A hexomino in the magnetic field B = 2.5

· ■ ·
■ ■ ■
■ ■ ·

These unit squares have the origin at the picture's lower left corner. Bound the lowest eigenvalue λ₁ of the continuum (−i∇ − A)², with curl A = B and hard walls.

Bounds, including that on |A|, are rounded outwards (lower ones down, upper ones up). Percentages come from the printed bounds.

The flux is 2.5×6/2π = 2.39 quanta. Take A = B(0.1x − 0.5y + 0.6, 0.5x − 0.1y − 0.6).

hull corner | A/B | squared
(2, 3) | (−0.7, 0.1) | 0.5
(1, 3) | (−0.8, −0.4) | 0.8
(0, 2) | (−0.4, −0.8) | 0.8
(0, 0) | (0.6, −0.6) | 0.72
(2, 0) | (0.8, 0.4) | 0.8
(3, 1) | (0.4, 0.8) | 0.8
(3, 2) | (−0.1, 0.7) | 0.5

So |A| ≤ 0.895B, and by the triangle inequality no √λₙ moves faster than 0.895 per unit of B. If the bound so carried for level n exceeds Ritz value n − 1, Lehmann–Goerisch restores tight lower bounds below n. Each step thus spends at least one level. At B = 0, where Lehmann–Goerisch starts the chain from Liu's bound on a higher level, 4.3349 ≤ λ₁ ≤ 4.3353. Each row carries one bound to the next field, checks it against the Ritz value below it, and encloses λ₁ there.

at the old B | new B | carried bound | Ritz | λ₁
λ₁₄ ≥ 41.88 | 0.24 | (√41.88 − 0.2148)² ≥ 39.14 | λ₁₃ ≤ 38.42 | 4.338 to 4.340
λ₁₃ ≥ 38.10 | 0.36 | (√38.10 − 0.1074)² ≥ 36.78 | λ₁₂ ≤ 36.42 | 4.344 to 4.345
λ₁₂ ≥ 36.27 | 0.58 | (√36.27 − 0.1969)² ≥ 33.93 | λ₁₁ ≤ 33.80 | 4.359 to 4.360
λ₁₁ ≥ 33.67 | 0.92 | (√33.67 − 0.3043)² ≥ 30.23 | λ₁₀ ≤ 29.99 | 4.396 to 4.397
λ₁₀ ≥ 29.89 | 1.22 | (√29.89 − 0.2685)² ≥ 27.02 | λ₉ ≤ 26.85 | 4.442 to 4.443
λ₉ ≥ 26.66 | 1.44 | (√26.66 − 0.1969)² ≥ 24.66 | λ₈ ≤ 24.38 | 4.484 to 4.485
λ₈ ≥ 24.25 | 1.56 | (√24.25 − 0.1074)² ≥ 23.20 | λ₇ ≤ 23.08 | 4.510 to 4.511
λ₇ ≥ 22.97 | 2.08 | (√22.97 − 0.4654)² ≥ 18.72 | λ₆ ≤ 18.54 | 4.645 to 4.646
λ₆ ≥ 18.51 | 2.36 | (√18.51 − 0.2506)² ≥ 16.41 | λ₅ ≤ 16.30 | 4.733 to 4.734
λ₅ ≥ 16.28 | 2.5 | (√16.28 − 0.1253)² ≥ 15.28 | λ₄ ≤ 14.03 | 4.78100 to 4.78156

After 10 steps with 1411 quintic functions (3.4 s), 4.78100 ≤ λ₁ ≤ 4.78156, a width of 0.13% of the magnetic shift, which is about 4.78156 − 4.3349 = 0.44666. Also 8.372 ≤ λ₂ ≤ 8.375 and 12.45 ≤ λ₃ ≤ 12.46. The Landau bound λ₁ ≥ B reaches 52% of λ₁, and the diamagnetic bound, which is the field-free 4.3349, reaches 91%. Uncertified, the field-free state has the position covariance C ≈ [0.168, 0.041; 0.041, 0.168], so its shift B² det C/tr C ≈ 0.494 in the best linear gauge is 1.11 times the true one.